Moment hierarchy for the spin-1/2 anisotropic XY model on the pendant-spin triangular lattice, J = (1, 1), η = 0.5

Spins 1/2 with Pauli matrices X, Y, Z sit on the infinite triangular lattice with one extra site hanging from every site. Its 2D cell has two sites (A, B), and A(1,0) is A shifted by (1,0) cells. Each cell's four bonds form two symmetry classes:
class 1, J₁ = 1: A–A(1,0), A–A(0,1), A–A(1,−1) (making a connected net)
class 2, J₂ = 1: A–B (to the pendant sites, making dimers)
H = Σ J (XᵢXⱼ + η YᵢYⱼ) counts each bond once, with η = 0.5. Bound the ground-state energy per site, e.

Bounds and proved ranges are rounded outwards (lower ends down, upper ends up), and a tiny safety margin can shift even round values. Gaps and percentages come from the printed numbers.

Let x₁, x₂ be the means of ⟨XX⟩ over each class and y₁, y₂ those of ⟨YY⟩ over each class. Then e = 1.5 x₁ + 0.5 x₂ + 0.75 y₁ + 0.25 y₂. One bond splits into blocks with ZZ = −1 and 1, with levels −1.5, 1.5, −0.5, 0.5. Term by term, e ≥ −2 × 1.5 = −3.0000.

Any state bounds e from above. These repeat a unit along the given cell vectors, perhaps with commuting or disjoint gates on top, so that interval arithmetic can evaluate them on the infinite lattice.
optimized unit | repeated by | e ≤
six unentangled spins | (1,1) (1,−2) | −1.0218
six spins with 12 commuting gates exp(−iθSᶻSᶻ), one a bond, in local axes | (1,1) (1,−2) | −1.1204
one 12-site cluster | (3,−3) (1,1) | −1.1175
one 12-site cluster joined by two 4-site gates | (3,−3) (1,1) | −1.1275

The matrix ⟨P†Q⟩ over any list of operators is positive semidefinite in every state. A ground state averaged over symmetries keeps its energy, so entries can be equated under translations and 12 point operations, and many vanish or coincide by spin symmetries and time reversal. Optimizing over the remaining entries, or moments, is a semidefinite program, whose dual certificate is verified in interval arithmetic. Lists are centred on A and B, with 1 included, and reach is the sum of an operator's sites' distances from the centre, in bonds. For example, with A, A(1,0), B, A(−1,0) as sites 0 to 3, the matrix's real part includes
P \ Q | X₀ | X₁ | X₂ | iZ₀Y₂ | iZ₀Y₃
X₀ | 1 | x₁ | x₂ | y₂ | y₁
X₁ | x₁ | 1 | ⟨X₁X₂⟩ | 0 | 0
X₂ | x₂ | ⟨X₁X₂⟩ | 1 | −⟨Z₀Z₂⟩ | 0
iZ₀Y₂ | y₂ | 0 | −⟨Z₀Z₂⟩ | 1 | ⟨Y₂Y₃⟩
iZ₀Y₃ | y₁ | 0 | 0 | ⟨Y₂Y₃⟩ | 1

rung | operators added (how many at each centre) | moments | e ≥ | relative gap to −1.1275 | uncertified x₁, x₂, y₁, y₂ | seconds
1 | X, Y, Z to reach 1 (24+6); H's own bond strings to reach 1 (14+2) | 15 | −1.4599 | 29% | −0.45, −0.86, −0.30, −0.50 | <0.1
2 | X, Y, Z to reach 2 (78+24); H's own bond strings to reach 2 (26+2) | 68 | −1.3248 | 17% | −0.33, −0.89, −0.26, −0.79 | <0.1
3 | other Pauli strings on bonds to reach 2 (91+7) | 126 | −1.2314 | 9.2% | −0.33, −0.92, −0.15, −0.67 | 0.1
4 | products of spins two steps apart to reach 2 (297+54) | 744 | −1.2077 | 7.1% | −0.32, −0.91, −0.16, −0.62 | 0.8
5 | three-spin products to reach 2 (567+0) | 744 | −1.1919 | 5.7% | −0.32, −0.93, −0.14, −0.60 | 1
6 | H's own bond strings to reach 5 (182+74); other Pauli strings on bonds to reach 6 (763+343) | 4390 | −1.1694 | 3.7% | −0.31, −0.94, −0.12, −0.56 | 36
Three-spin products live on connected triples.

Starting from rung 5's −1.1919, each group of operators is either dropped or extended by one shell, and the extensions' gains were used to choose rung 6:
operators | e ≥ if dropped | next reach (how many) | moments | e ≥ if extended
X, Y, Z | −1.1919 | 3 (168+78) | 1806 | −1.1876
H's own bond strings | −1.1919 | 3 (74+14) | 972 | −1.1840
other Pauli strings on bonds | −1.1927 | 3 (259+49) | 1331 | −1.1771
products of spins two steps apart | −1.1962 | 3 (621+54) | 2049 | −1.1824
three-spin products | −1.2077 | not run | – | –
Dropping three-spin products costs most, 0.0158 or 25% of that rung's gap. Of the extensions that were run, that of other Pauli strings on bonds gains most, 0.0148 or 23% of that rung's gap. Adding other Pauli strings on bonds gained 0.0934 at first, but only 0.0008 of that is lost by dropping them now.

Rung 6 raises the −3.0000 found by hand to −1.1694, with a separate certificate that isn't printed. So −1.1694 ≤ e ≤ −1.1275, which is 0.1057 to 0.1476 below the unentangled state's −1.0218. Diagonalizing 16 sites with periods (3,−2) (1,2) gives an uncertified −1.0692, which the upper bound rules out for the infinite lattice. Minimizing and maximizing a mean under rung 5 and e ≤ −1.1275 bounds it too.
symmetry-averaged mean | rung 6, uncertified | best trial state | proved range
x₁ | −0.315 | −0.314 | −0.334 to −0.225
x₂ | −0.941 | −0.978 | ≤ −0.681
y₁ | −0.116 | −0.068 | not run
y₂ | −0.558 | −0.468 | −0.830 to −0.283
XX on A–B(1,0) (2 steps) | 0.315 | not run | 0.162 to 0.344
XX on A–A(1,1) (2 steps) | 0.566 | not run | −0.161 to 0.890
XX on A–B(1,1) (3 steps) | −0.582 | not run | −0.909 to 0.201
XX on A–B(2,0) (3 steps) | 0.268 | not run | not run
XX on A–B(2,1) (4 steps) | 0.295 | not run | not run

At other values of η, rung 5 and a state with commuting gates, its repeating unit and angles chosen afresh for each row, give these bounds, beside the rung's uncertified means:
η | e ≥ | e ≤ | relative gap | x₁ | x₂ | y₁ | y₂ | XX on A–B(1,0)
−0.1 | −1.0299 | −1.0028 | 2.7% | −0.33 | −1.00 | 0.03 | 0.55 | 0.33
0.1 | −1.0297 | −1.0027 | 2.7% | −0.33 | −1.00 | −0.03 | −0.55 | 0.33
0.3 | −1.1011 | −1.0234 | 7.6% | −0.33 | −0.98 | −0.08 | −0.56 | 0.33
0.7 | −1.3042 | −1.1817 | 10% | −0.29 | −0.87 | −0.19 | −0.66 | 0.29
0.9 | −1.4370 | −1.2954 | 11% | −0.27 | −0.80 | −0.23 | −0.73 | 0.25
1.3 | −1.7523 | −1.5830 | 11% | −0.20 | −0.69 | −0.28 | −0.84 | 0.18